LiH³⁺ at a bond length of 0.4 in a spheroidal cavity: a lower bound from the local energy, built term by term

An electron moves around two fixed nuclei on the z axis: A, of charge 3, at z = −0.2, and B, of charge 1, at z = 0.2. Its distances are a from A and b from B. A hard wall confines it to a + b ≤ 0.8. E is the ground-state energy. In atomic units, without the constant Coulomb energy between A and B,
  H = −∇²/2 + V, with V = −3/a − 1/b.
A large variational calculation gives E ≈ 17.4586 (computed). The task is to prove a lower bound without a basis set.

The configurations are |a − b| ≤ 0.4 ≤ a + b ≤ 0.8. Let c = (a² + b² − 0.16)/(2ab), the cosine of the angle between the directions to A and B. The lowest state is unique and has no nodes, so it is a function of a and b. With Δ = ∇²,
  |∇a|² = 1, |∇b|² = 1, ∇a·∇b = c, Δa = 2/a, Δb = 2/b.

The local energy of φ = exp(−S) is
  W = Hφ/φ = V + ΔS/2 − |∇S|²/2.
For any state ψ of this form, integration by parts gives ⟨ψ|H − W|ψ⟩ = ∫|∇ψ − ψ∇φ/φ|²/2 ≥ 0, so E ≥ inf W (Barta's inequality). Here S must be finite inside the region. It may have cusps, but no kink across a surface, which would add a delta function to W. W is concave in the coefficients of S, so optimizing them is a convex problem with one constraint for each configuration, and only a few constraints are active. Adding a multiple of f to S changes W at the rate Δf/2 − ∇S·∇f. It can raise the best bound by at most its coefficient times the sum of these rates, weighted by the active constraints' Lagrange multipliers. Limits are for ε → 0⁺. Where W diverges, the constraint is that its leading coefficient is not negative, and the rates are those of that coefficient. The rates use the printed coefficients. Multipliers and optimized values are only computed. The multipliers add up to 1, apart from those where W diverges, and negligible ones are left out. “Proved” means that W ≥ the bound, with its denominators cleared, was verified rigorously for all configurations by Bernstein subdivision. Proved bounds are rounded down, and the gaps and their percentages come from the bounds and E as printed.

Start with S = αa + βb + γ ln(0.8 − a − b), for which
  W = (α − 3)/a + (β − 1)/b − γ/(a(0.8 − a − b)) − γ/(b(0.8 − a − b)) − γ/(0.8 − a − b)² − γc/(0.8 − a − b)² − (α − γ/(0.8 − a − b))²/2 − (β − γ/(0.8 − a − b))²/2 − c(α − γ/(0.8 − a − b))(β − γ/(0.8 − a − b)).
With γ = −1, β = 0.6 and α = 1.6, E ≥ 12.5 is proved, which leaves a gap of 5.0 to the computed E.
At the optimum, the active constraints are:
  (1) a = 0.222, b = 0.299 (on the side of A): multiplier 1
  (2) a = 0.6 − ε, b = 0.2 − ε (at the wall, on the axis, on the side of B): ε²W → −γ²/2 − γ/2, multiplier 22

Each new term comes from a scan of simple ones, with constants sized from the variational wave function. Every candidate in turn is added, with all the coefficients roughly optimized, and one is picked by how much of the gap it closes, with a penalty for a long Δf. The other candidates shown are sampled afterwards, favouring those that gain, but leaving out any that beat it or nearly tie. Pairs of the candidates shown are tried too, though some may be skipped. A pair is kept only if it looks clearly better than those tried that include the term picked and have no tiny coefficient. The search also tries dropping a term that it added earlier, or changing any constant in it. These tries are reported only when they are adopted.

Round 1. About 55 candidates are tried for a term δf, including these:
  f = a², Δf = 6.
  f = b², Δf = 6.
  f = (a − b)²/(0.1 + (a − b)²), Δf = 4(4 − 195a² + 390ab − 195b² + 250a⁴ − 1000a³b + 1500a²b² − 1000ab³ + 250b⁴)/(5ab(1 + 10a² − 20ab + 10b²)³).
  f = ln(0.5 + a² + b²), Δf = 8(83 + 50a² + 50b²)/(25(1 + 2a² + 2b²)²).
  f = (a − b)², Δf = 12 − 4a/b − 4b/a − 4c.
  f = (a − b)³, Δf = −6a²/b + 30a + 6b²/a − 30b − 12ac + 12bc.
  f = ln(0.2 + a²), Δf = 6/(0.2 + a²) − 4a²/(0.2 + a²)².
With all the coefficients optimized again:
  f | rates at (1), (2) | weighted sum | best δ | bound
  a² | 1.0, 0 | 1 | 1.7 | 14.2
  b² | 1.0, 0 | 1 | 1.8 | 14.3
  (a − b)²/(0.1 + (a − b)²) | 16, 0 | 16 | 0.094 | 13.4
  ln(0.5 + a² + b²) | 2.5, 0 | 2.5 | 1.5 | 16.2
  (a − b)² | 2.3, 0 | 2.3 | 1.2 | 15.2
  (a − b)³ | −0.54, 0 | −0.54 | −1.2 | 13.0
  ln(0.2 + a²) | 2.4, 0 | 2.4 | 0.56 | 13.8
Keep ln(0.5 + a² + b²), so that S = αa + βb + γ ln(0.8 − a − b) + δ ln(0.5 + a² + b²).
With δ = 1.5, γ = −1, β = −1 and α = 0.55, E ≥ 16.11 is proved, which leaves a gap of 1.3.
At the optimum, the active constraints are:
  (1) a = 0.32, b = 0.244 (on the side of B): multiplier 0.89
  (2) a = 0.0375, b = 0.3625 (between A and B, on the side of A): multiplier 0.11
  (3) a = 0.6 − ε, b = 0.2 − ε (at the wall, on the axis, on the side of B): ε²W → −γ²/2 − γ/2, multiplier 22
Constraint (2) lies on a = 0.2 + 0.5ℓ, b = 0.2 − 0.5ℓ for some ℓ, where
  W = 5(2α − 5γ − 6)/(2 + 5ℓ) + 5(2β − 5γ − 2)/(2 − 5ℓ) + 6δ/(0.58 + 0.5ℓ²) − δ(2 + 5ℓ)²/(50(0.58 + 0.5ℓ²)²) + δ(4 − 25ℓ²)/(25(0.58 + 0.5ℓ²)²) − δ(2 − 5ℓ)²/(50(0.58 + 0.5ℓ²)²) − (α − β + 0.2δ(2 + 5ℓ)/(0.58 + 0.5ℓ²) − 0.2δ(2 − 5ℓ)/(0.58 + 0.5ℓ²))²/2.

Round 2. About 50 candidates are tried for a term ηf, including these:
  f = 1/(a² + b²), Δf = −12/(a² + b²)² + 8a²/(a² + b²)³ + 8b²/(a² + b²)³ + 16abc/(a² + b²)³.
  f = (a − b)⁶, Δf = 12(a − b)⁵/a − 12(a − b)⁵/b + 60(1 − c)(a − b)⁴.
  f = a².
  f = ln(0.9 − a − b), Δf = −2/(a(0.9 − a − b)) − 2/(b(0.9 − a − b)) − 2(1 + c)/(0.9 − a − b)².
  f = ab/(0.2 + a + b), Δf = 2a/(b(0.2 + a + b)) + 2b/(a(0.2 + a + b)) + 2c/(0.2 + a + b) − 2a(2 + c)/(0.2 + a + b)² − 2b(2 + c)/(0.2 + a + b)² + 4ab(1 + c)/(0.2 + a + b)³.
With all the coefficients optimized again:
  f | rates at (1), (2), (3) | weighted sum | best η | bound
  1/(a² + b²) | 160, −160, 0 | 120 | 0.0017 | 16.35
  (a − b)⁶ | 0.00095, 0.15, 0 | 0.017 | no gain (meaning under about 1% of what is left to gain)
  a² | −1.0, 3.0, 0 | −0.56 | −0.25 | 16.30
  ln(0.9 − a − b) | 1.4, −59, 0 | −5.2 | −0.10 | 16.49
  ab/(0.2 + a + b) | −1.29, 13.5, 0 | 0.34 | 0.67 | 16.29
Keep ln(0.9 − a − b), so that S = αa + βb + γ ln(0.8 − a − b) + δ ln(0.5 + a² + b²) + η ln(0.9 − a − b).
With η = −0.1, δ = 1.45, γ = −0.99, β = −1.14 and α = 0.42, E ≥ 16.46 is proved, which leaves a gap of 1.0.
At the optimum, the active constraints are:
  (1) a = 0.306, b = 0.282 (on the side of B): multiplier 0.693
  (2) a = 0.065, b = 0.335 (between A and B, on the side of A): multiplier 0.19
  (3) a = 0.28, b = 0.12 (between A and B, on the side of B): multiplier 0.11
  (4) a = 0.384, b = 0.384 (in the midplane): multiplier 0.007

Round 3. Try other constants in the term ln(0.5 + a² + b²), written as ln(k + a² + b²):
  k = 0.1: 15.64
  k = 0.2: 16.06
  k = 1: 16.64
  k = 3: 16.70
Keep k = 3, so that S = αa + βb + γ ln(0.8 − a − b) + δ ln(3 + a² + b²) + η ln(0.9 − a − b).
With η = 0.04, δ = 7.7, γ = −1, β = −0.88 and α = 0.61, E ≥ 16.68 is proved, which leaves a gap of 0.78.
At the optimum, the active constraints are:
  (1) a = 0.32, b = 0.3 (on the side of B): multiplier 0.6
  (2) a = 0.23, b = 0.17 (between A and B, on the side of B): multiplier 0.25
  (3) a = 0.0575, b = 0.3425 (between A and B, on the side of A): multiplier 0.15
  (4) a = 0.2 − ε, b = 0.6 − ε (at the wall, on the axis, on the side of A): ε²W → −γ²/2 − γ/2, multiplier 8.7

Round 4. About 45 candidates are tried for a term ζf, including these:
  f = a/(0.3 + b), Δf = 2/(a(0.3 + b)) − 2a/(b(0.3 + b)²) − 2c/(0.3 + b)² + 2a/(0.3 + b)³.
  f = ln(0.9 − a + b), Δf = −2/(a(0.9 − a + b)) + 2/(b(0.9 − a + b)) + 2(c − 1)/(0.9 − a + b)².
  f = (a − b)³.
  f = (a − b)⁶.
With all the coefficients optimized again:
  f | rates at (1), (2), (3), (4) | weighted sum | best ζ | bound
  a/(0.3 + b) | −4.6, 4.2, 29, 0 | 2.6 | 0.18 | 17.03
  ln(0.9 − a + b) | 0.662, 3.25, −13.5, 0 | −0.82 | −0.79 | 17.26
  (a − b)³ | 0.098, 0.66, 0.066, 0 | 0.23 | 0.10 | 16.71
  (a − b)⁶ | 0.0000040, 0.00075, 0.23, 0 | 0.035 | 0.42 | 16.72
Keep ln(0.9 − a + b), so that S = αa + βb + γ ln(0.8 − a − b) + δ ln(3 + a² + b²) + η ln(0.9 − a − b) + ζ ln(0.9 − a + b).
With ζ = −0.8, η = −0.05, δ = 5.8, γ = −0.995, β = 0.049 and α = −0.1265, E ≥ 17.254 is proved, which leaves a gap of 0.20.
At the optimum, the active constraints are:
  (1) a = 0.211, b = 0.366 (on the side of A): multiplier 0.71
  (2) a = 0.085, b = 0.315 (between A and B, on the side of A): multiplier 0.16
  (3) a = 0.33, b = 0.07 (between A and B, on the side of B): multiplier 0.12
  (4) a = 0.38, b = 0.38 (in the midplane): multiplier 0.01

Round 5. Try other constants in the term ln(3 + a² + b²), written as ln(k + a² + b²):
  k = 0.5: 16.908
  k = 1: 17.103
  k = 10: 17.316
  k = 20: 17.327
Keep k = 20, so that S = αa + βb + γ ln(0.8 − a − b) + δ ln(20 + a² + b²) + η ln(0.9 − a − b) + ζ ln(0.9 − a + b).
With ζ = −0.82, η = −0.03, δ = 37.3, γ = −0.9975, β = 0.111 and α = −0.107, E ≥ 17.323 is proved, which leaves a gap of 0.14.
At the optimum, the active constraints are:
  (1) a = 0.202, b = 0.382 (on the side of A): multiplier 0.671
  (2) a = 0.1, b = 0.3 (between A and B, on the side of A): multiplier 0.19
  (3) a = 0.33, b = 0.07 (between A and B, on the side of B): multiplier 0.13
  (4) a = 0.371, b = 0.393 (on the side of A): multiplier 0.009

Round 6. About 45 candidates are tried for a term κf, including these:
  f = ln(0.1 + a), Δf = 2/(a(0.1 + a)) − 1/(0.1 + a)².
  f = ln(0.5 + a − b), Δf = 2/(a(0.5 + a − b)) − 2/(b(0.5 + a − b)) + 2(c − 1)/(0.5 + a − b)².
  f = (a − b)⁵, Δf = 10(a − b)⁴/a − 10(a − b)⁴/b + 40(1 − c)(a − b)³.
  f = (a − b)⁶.
  f = ln(0.7 + a − b), Δf = 2/(a(0.7 + a − b)) − 2/(b(0.7 + a − b)) + 2(c − 1)/(0.7 + a − b)².
With all the coefficients optimized again:
  f | rates at (1), (2), (3), (4) | weighted sum | best κ | bound
  ln(0.1 + a) | −12.5, 34.8, −3.35, −87.9 | −3.0 | −0.0011 | 17.331
  ln(0.5 + a − b) | −2.4, −3.5, −27, −3.8 | −5.8 | −0.010 | 17.383
  (a − b)⁵ | −0.087, −0.28, 0.29, −0.00012 | −0.074 | −0.46 | 17.358
  (a − b)⁶ | 0.024, 0.085, 0.15, 0.0000039 | 0.052 | 0.54 | 17.348
  ln(0.7 + a − b) | 0.42, 3.2, −21, −2.2 | −1.9 | −0.053 | 17.394
Keep ln(0.7 + a − b), so that S = αa + βb + γ ln(0.8 − a − b) + δ ln(20 + a² + b²) + η ln(0.9 − a − b) + ζ ln(0.9 − a + b) + κ ln(0.7 + a − b).
With κ = −0.053, ζ = −0.8, η = −0.05, δ = 35.8, γ = −0.9916, β = 0.025 and α = −0.0174, E ≥ 17.391 is proved, which leaves a gap of 0.068.
At the optimum, the active constraints are:
  (1) a = 0.352, b = 0.187 (on the side of B): multiplier 0.56
  (2) a = 0.142, b = 0.385 (on the side of A): multiplier 0.26
  (3) a = 0.065, b = 0.335 (between A and B, on the side of A): multiplier 0.14
  (4) a = 0.378, b = 0.365 (on the side of B): multiplier 0.04
  (5) a = ε, b = 0.4 + ε (at A): εW → α − 5γ/2 − 10ζ/13 − 2η + 10κ/3 − 3, multiplier 0.19

Round 7. About 40 candidates are tried for a term νf, including these:
  f = b²/(0.03 + b²), Δf = 6/(0.03 + b²) − 14b²/(0.03 + b²)² + 8b⁴/(0.03 + b²)³.
  f = ln(0.1 + (a − b)²), Δf = 4(a − b)/(a(0.1 + (a − b)²)) − 4(a − b)/(b(0.1 + (a − b)²)) + 4(1 − c)/(0.1 + (a − b)²) + 8(a − b)²(c − 1)/(0.1 + (a − b)²)².
  f = a².
  f = ln(0.2 + a² + b²), Δf = 4(19 + 25a² + 25b²)/(1 + 5a² + 5b²)².
  f = (a − b)²/(0.1 + (a − b)²).
  f = (a − b)⁶.
With all the coefficients optimized again:
  f | rates at (1), (2), (3), (4), (5) | weighted sum | best ν | bound
  b²/(0.03 + b²) | −3.4, −3.9, −0.11, −22, 0 | −3.8 | −0.00028 | 17.395
  ln(0.1 + (a − b)²) | −4.2, −9.9, −34, 11, −3.1 | −9.8 | −0.0028 | 17.417
  a² | −1.3, 1.5, 3.0, −18, 0 | −0.64 | −0.0024 | 17.395
  ln(0.2 + a² + b²) | −1.5, −0.65, 18, −75, 0 | −1.5 | −0.026 | 17.411
  (a − b)²/(0.1 + (a − b)²) | −8.7, −12, −31, 11, −1.2 | −12 | −0.0019 | 17.412
  (a − b)⁶ | 0.019, 0.075, 0.21, 0.00000049, −0.061 | 0.048 | 0.22 | 17.399
Keep ln(0.1 + (a − b)²), so that S = αa + βb + γ ln(0.8 − a − b) + δ ln(20 + a² + b²) + η ln(0.9 − a − b) + ζ ln(0.9 − a + b) + κ ln(0.7 + a − b) + ν ln(0.1 + (a − b)²).
With ν = −0.003, κ = −0.047, ζ = −0.84, η = −0.044, δ = 36.25, γ = −0.9935, β = 0.0735 and α = −0.07, E ≥ 17.414 is proved, which leaves a gap of 0.045.
At the optimum, the active constraints are:
  (1) a = 0.27, b = 0.29 (on the side of A): multiplier 0.56
  (2) a = 0.144, b = 0.392 (on the side of A): multiplier 0.24
  (3) a = 0.33, b = 0.07 (between A and B, on the side of B): multiplier 0.1
  (4) a = 0.055, b = 0.345 (between A and B, on the side of A): multiplier 0.07
  (5) a = 0.37, b = 0.38 (on the side of A): multiplier 0.03
  (6) a = ε, b = 0.4 + ε (at A): εW → α − 5γ/2 − 10ζ/13 − 2η + 10κ/3 − 40ν/13 − 3, multiplier 0.45

Round 8. About 35 candidates are tried for a term τf, including these:
  f = ln(0.2 + a² + b²).
  f = 1/(a² + b²).
  f = ln(0.5 + a − b).
  f = (a − b)⁶.
  f = ab/(0.5 + a + b), Δf = 2a/(b(0.5 + a + b)) + 2b/(a(0.5 + a + b)) + 2c/(0.5 + a + b) − 2a(2 + c)/(0.5 + a + b)² − 2b(2 + c)/(0.5 + a + b)² + 4ab(1 + c)/(0.5 + a + b)³.
  f = a²/(0.2 + a²), Δf = −10(5a² − 3)/(1 + 5a²)³.
With all the coefficients optimized again:
  f | rates at (1), (2), (3), (4), (5), (6) | weighted sum | best τ | bound
  ln(0.2 + a² + b²) | −1.8, −2.2, 12, 17, −87, 0 | −1.8 | −0.0076 | 17.426
  1/(a² + b²) | 150, 140, −150, −220, 580, 0 | 100 | 0.000043 | 17.421
  ln(0.5 + a − b) | −7.0, 2.9, −27, 27, −4.0, 10 | 0.35 | no gain
  (a − b)⁶ | 0.0000049, 0.075, 0.15, 0.24, 0.00000017, −0.061 | 0.022 | 0.062 | 17.417
  ab/(0.5 + a + b) | −1.0, −0.12, 4.8, 5.5, −12, 0.44 | 0.11 | 0.061 | 17.424
  a²/(0.2 + a²) | −3.4, 4.2, −1.2, 14, −38, 0 | −1.2 | −0.0037 | 17.420
Keep ln(0.2 + a² + b²), so that S = αa + βb + γ ln(0.8 − a − b) + δ ln(20 + a² + b²) + η ln(0.9 − a − b) + ζ ln(0.9 − a + b) + κ ln(0.7 + a − b) + ν ln(0.1 + (a − b)²) + τ ln(0.2 + a² + b²).
With τ = −0.008, ν = −0.003, κ = −0.047, ζ = −0.84, η = −0.042, δ = 36.74, γ = −0.9938, β = 0.077 and α = −0.067, E ≥ 17.425 is proved, which leaves a gap of 0.034.

In all, S = −0.067a + 0.077b − 0.9938 ln(0.8 − a − b) + 36.74 ln(20 + a² + b²) − 0.042 ln(0.9 − a − b) − 0.84 ln(0.9 − a + b) − 0.047 ln(0.7 + a − b) − 0.003 ln(0.1 + (a − b)²) − 0.008 ln(0.2 + a² + b²)
gives E ≥ 17.425. The gap is 0.68% of the first one. Optimized, all the terms give 17.426, and leaving out one that was added earlier would give:
  without ln(20 + a² + b²): 16.73
  without ln(0.9 − a − b): 17.336
  without ln(0.9 − a + b): 17.02
  without ln(0.7 + a − b): 17.343
  without ln(0.1 + (a − b)²): 17.411